The anatomy of a DQG certificate for SiF⁺, (8e, 7o)

The bond length is set to 1.57 Å. H is the Coulomb Hamiltonian of 8 electrons in the 7 natural orbitals of a ¹A₁ CASSCF/cc-pVDZ solution, with 7 inner orbitals (5 a₁, 1 b₁, 1 b₂) kept full. This finite model is defined by its integrals in double precision, and its lower bounds say nothing about the continuum.

Orbitals (C2v labels; main atomic weights; outer means beyond the valence shells):
1 (a₁): σ on F; F 2s 83%
2 (a₁): σ; F 2p 79%, Si 3p 14%
3 (b₁), 4 (b₂): F 2pπ
5 (b₁), 6 (b₂): partly outer F pπ
7 (a₁): partly outer σ

The determinant Φ with occupations |2222000⟩ lies at −388.0937 hartree. E is H's lowest singlet eigenvalue, in millihartree (mEh) from there, and −E will be called the correlation energy. Which spin and symmetry blocks of the D, Q and G conditions carry the lower bound, and which squares hold its slack?

Energy bounds are rounded outwards (lower ones down, upper ones up). The gaps and percentages that follow come from the printed numbers, except the channels' shares in Φ and Ψ, which are rounded to add up to 100%.

⟨H⟩ is linear in the one- and two-electron density matrices (the moments), so its minimum under conditions that every state obeys is a lower bound, here certified in interval arithmetic. The minimizing moments are called the optimum. With annihilators a, occupations n = a†a and their total N, ⟨B†B⟩ ≥ 0 for any linear combination B of monomials aa (D), a†a† (Q) or a†a (G). For aaa (T1) or a†aa (T2), the three-electron terms cancel in ⟨B†B + BB†⟩ ≥ 0. T2′ is ⟨B†B + CC†⟩ ≥ 0, where C is of type a†aa and B adds single annihilators to it. The moments are spin-invariant, and obey the sum rules ⟨X(N − 8)⟩ = ⟨XS_z⟩ = 0 for X = 1 or a†a. So the 8 electrons form 10 singlet and 18 triplet pairs, and the 6 holes 6 and 9. The singlet operators are P(p,q) = (a_p↑a_q↓ + a_q↑a_p↓)/√2, P(p,p) = a_p↑a_p↓ and C(p,q) = (a†_p↑a_q↑ + a†_p↓a_q↓)/√2, and the triplets are represented by R(p,q) = a_p↑a_q↑ and M(p,q) = a†_p↑a_q↓. Each condition thus splits into a singlet and a triplet channel, which are matrices with a row for each operator.

Full CI (142 ¹A₁ functions) gives a state Ψ with the leading weights |2222000⟩ 0.967, |2211110⟩ 0.0069, |2112101⟩ 0.0063, |2121011⟩ 0.0063, |2202200⟩ 0.0040, |2220020⟩ 0.0040 and occupations 1.999, 1.979, 1.977, 1.977, 0.023, 0.023, 0.022. Ψ proves E ≤ −108.167 and is numerically exact, so a lower bound's gap to that is its own slack. DQG gives E ≥ −110.66 in 0.09 s, a gap of 2.493 mEh, or 2.3% of the correlation energy.

The multipliers found write H − L = Σ w B†B, with L the bound and w ≥ 0 in mEh, up to the sum rules and the spin average. So in Φ the squares add up to −L = 110.66 mEh. These are the largest, with the leading terms of each normalized B (all such details are uncertified).
block | terms of B that annihilate Φ | its other terms | w | ⟨B†B⟩ in Φ | product
G singlet A₁ | 0.63 C(2,7) − 0.52 C(3,5) + 0.52 C(4,6) + … | −0.13 C(5,3) + 0.13 C(6,4) + 0.12 C(7,2) + 0.02 C(1,1) + … | 1922 | 0.046 | 88.4
G triplet A₁ | 0.55 M(2,7) − 0.51 M(3,5) + 0.51 M(4,6) + … | 0.05 M(5,3) − 0.05 M(6,4) − 0.05 M(7,2) − 0.01 M(7,1) | 1239 | 0.0083 | 10.3
D singlet A₁ | 0.63 P(7,7) + 0.54 P(5,5) + 0.54 P(6,6) + … | 0.05 P(2,2) + 0.04 P(3,3) + 0.04 P(4,4) + 0.02 P(1,1) | 488 | 0.0066 | 3.22
Q singlet A₁ | 0.98 P†(1,1) + … | 0.02 P†(5,5) + 0.02 P†(6,6) + 0.01 P†(7,7) | 2448 | 0.0010 | 2.45
That is 94% of the sum.

In Ψ they add up to the gap, and the bound would be exact if every B annihilated Ψ. These are the largest there.
block | terms of B that annihilate Φ | its other terms | w | ⟨B†B⟩ in Ψ | product
G singlet A₁ | 0.63 C(2,7) − 0.52 C(3,5) + 0.52 C(4,6) + … | −0.13 C(5,3) + 0.13 C(6,4) + 0.12 C(7,2) + 0.02 C(1,1) + … | 1922 | 0.00032 | 0.615
G triplet A₁ | 0.88 M(1,1) − 0.25 M(7,7) + 0.24 M(1,2) + … | none above 0.01 | 1702 | 0.00010 | 0.170
G singlet A₁ | 0.72 C(2,7) + 0.45 C(3,5) − 0.45 C(4,6) + … | −0.05 C(2,2) − 0.03 C(7,2) + 0.02 C(3,3) + 0.02 C(4,4) + 0.01 C(7,1) + … | 657 | 0.00023 | 0.151
G triplet A₁ | 0.55 M(2,7) − 0.51 M(3,5) + 0.51 M(4,6) + … | 0.05 M(5,3) − 0.05 M(6,4) − 0.05 M(7,2) − 0.01 M(7,1) | 1239 | 0.00012 | 0.149
That is 44% of the sum.

Each channel's share of those two sums, over all its squares before rounding, and the bound without it:
channel | rows | in Φ | in Ψ | E ≥ without it | factor on the gap
D singlet | 28 | 3% | 3% | −112.74 | ×1.83
D triplet | 21 | < 1% | < 1% | −110.66 | ×1.00
Q singlet | 28 | 5% | 12% | −118.85 | ×4.29
Q triplet | 21 | < 1% | 3% | −111.41 | ×1.30
G singlet | 49 | 82% | 66% | −652 | ×218
G triplet | 49 | 10% | 16% | −116.47 | ×3.33

Without the G singlet, the optimum violates G, for example on orbitals 2 [σ], 3 [F 2pπ], 5 [partly outer F pπ] and 7 [partly outer σ]. Take B₁ = a†₇↓a₂↓, B₂ = a†₅↑a₃↑ and B₃ = a†₂↑a₇↑.
rounded mean of | Ψ | optimum
B₁†B₁ = n₂↓(1−n₇↓) = n₂↓ − n₂↓n₇↓ | 0.989 | 0.921
B₂†B₂ = n₃↑(1−n₅↑) = n₃↑ − n₃↑n₅↑ | 0.988 | 0.921
B₃†B₃ = (1−n₂↑)n₇↑ = n₇↑ − n₂↑n₇↑ | 0.010 | 0.079
B₁†B₂ = a†₂↓a₇↓a†₅↑a₃↑ = −a†₂↓a†₅↑a₇↓a₃↑ | −0.007 | −0.001
B₁†B₃ = a†₂↓a₇↓a†₂↑a₇↑ = a†₂↑a†₂↓a₇↓a₇↑ | −0.063 | −0.268
B₂†B₃ = a†₃↑a₅↑a†₂↑a₇↑ = −a†₂↑a†₃↑a₇↑a₅↑ | 0.034 | 0.268
For B = B₁ − B₂ + 3B₃, the last column gives ⟨B†B⟩ = 0.921 + 0.921 + 9×0.079 + 2×0.001 − 6×0.268 − 6×0.268 = −0.661, against 1.499 in Ψ.

Without the Q singlet, the optimum violates Q, for example on orbitals 2 [σ] and 7 [partly outer σ]. Take B₁ = a†₇↑a†₇↓ and B₂ = a†₂↑a†₂↓.
rounded mean of | Ψ | optimum
B₁†B₁ = (1−n₇↑)(1−n₇↓) = 1 − n₇↑ − n₇↓ + n₇↑n₇↓ | 0.9824 | 0.9822
B₂†B₂ = (1−n₂↑)(1−n₂↓) = 1 − n₂↑ − n₂↓ + n₂↑n₂↓ | 0.0042 | 0.0026
B₁†B₂ = a₇↓a₇↑a†₂↑a†₂↓ = a†₂↑a†₂↓a₇↓a₇↑ | −0.0628 | −0.0716
In the last column the cross term's size exceeds the Cauchy–Schwarz limit √(0.9822×0.0026) = 0.0505. For B = B₁ + 10B₂, ⟨B†B⟩ = 0.9822 + 100×0.0026 − 20×0.0716 = −0.1898, against 0.1464 in Ψ.

Without the G triplet, the optimum violates G, for example on orbitals 2 [σ], 3 [F 2pπ], 5 [partly outer F pπ] and 7 [partly outer σ]. Take B₁ = a†₇↑a₂↓, B₂ = a†₅↑a₃↓ and B₃ = a†₃↑a₅↓.
rounded mean of | Ψ | optimum
B₁†B₁ = n₂↓(1−n₇↑) = n₂↓ − n₂↓n₇↑ | 0.9827 | 0.9831
B₂†B₂ = n₃↓(1−n₅↑) = n₃↓ − n₃↓n₅↑ | 0.9819 | 0.9818
B₃†B₃ = (1−n₃↑)n₅↓ = n₅↓ − n₃↑n₅↓ | 0.0046 | 0.0070
B₁†B₂ = a†₂↓a₇↑a†₅↑a₃↓ = −a†₂↓a†₅↑a₇↑a₃↓ | −0.0016 | −0.0021
B₁†B₃ = a†₂↓a₇↑a†₃↑a₅↓ = −a†₂↓a†₃↑a₇↑a₅↓ | −0.0117 | −0.0299
B₂†B₃ = a†₃↓a₅↑a†₃↑a₅↓ = −a†₃↑a†₃↓a₅↓a₅↑ | 0.0644 | 0.0820
For B = B₁ − 2B₂ + 22B₃, the last column gives ⟨B†B⟩ = 0.9831 + 4×0.9818 + 484×0.0070 + 4×0.0021 − 44×0.0299 − 88×0.0820 = −0.2249, against 0.9611 in Ψ.

Without the D singlet, the optimum violates D, for example on orbitals 2 [σ] and 7 [partly outer σ]. Take B₁ = a₂↓a₂↑ and B₂ = a₇↓a₇↑.
rounded mean of | Ψ | optimum
B₁†B₁ = n₂↑n₂↓ | 0.9827 | 0.9831
B₂†B₂ = n₇↑n₇↓ | 0.0044 | 0.0038
B₁†B₂ = a†₂↑a†₂↓a₇↓a₇↑ | −0.0628 | −0.0703
In the last column the cross term's size exceeds the Cauchy–Schwarz limit √(0.9831×0.0038) = 0.0611. For B = B₁ + 11B₂, ⟨B†B⟩ = 0.9831 + 121×0.0038 − 22×0.0703 = −0.1037, against 0.1335 in Ψ.

Without the Q triplet, the optimum violates Q, for example on orbitals 1 [σ on F], 3, 4 [F 2pπ], 5, 6 [partly outer F pπ] and 7 [partly outer σ]. Take B₁ = a†₁↑a†₇↑, B₂ = a†₃↑a†₅↑ and B₃ = a†₄↑a†₆↑.
rounded mean of | Ψ | optimum
B₁†B₁ = (1−n₁↑)(1−n₇↑) = 1 − n₁↑ − n₇↑ + n₁↑n₇↑ | 0.00024 | 0.00042
B₂†B₂ = (1−n₃↑)(1−n₅↑) = 1 − n₃↑ − n₅↑ + n₃↑n₅↑ | 0.00044 | 0.00027
B₃†B₃ = (1−n₄↑)(1−n₆↑) = 1 − n₄↑ − n₆↑ + n₄↑n₆↑ | 0.00044 | 0.00027
B₁†B₂ = a₇↑a₁↑a†₃↑a†₅↑ = a†₃↑a†₅↑a₇↑a₁↑ | 0.00010 | 0.00036
B₁†B₃ = a₇↑a₁↑a†₄↑a†₆↑ = a†₄↑a†₆↑a₇↑a₁↑ | −0.00010 | −0.00036
B₂†B₃ = a₅↑a₃↑a†₄↑a†₆↑ = a†₄↑a†₆↑a₅↑a₃↑ | 0.00015 | 0.00016
For B = B₁ − B₂ + B₃, the last column gives ⟨B†B⟩ = 0.00042 + 0.00027 + 0.00027 − 2×0.00036 − 2×0.00036 − 2×0.00016 = −0.00080, against 0.00042 in Ψ.

Dropping a single symmetry block of G gives these lower bounds, and factors on the gap.
symmetry | rows | singlet | triplet
A₁ | 17 | −652 (×218) | −116.46 (×3.33)
A₂ | 8 | −113.76 (×2.24) | −110.68 (×1.01)
B₁ | 12 | −115.38 (×2.89) | −110.66 (×1.00)
B₂ | 12 | −115.38 (×2.89) | −110.66 (×1.00)

Adding three-index channels to DQG, one at a time:
added | rows | E ≥ | gap closed | seconds
T1 doublet | 112 | −110.19 | 19% | 0.2
T1 quartet | 35 | −110.64 | 0.8% | 0.1
T2′ doublet | 350 | −108.433 | 89% | 0.6
T2′ quartet | 147 | −109.928 | 29% | 0.2
all four | 644 | −108.433 | 89% | 0.8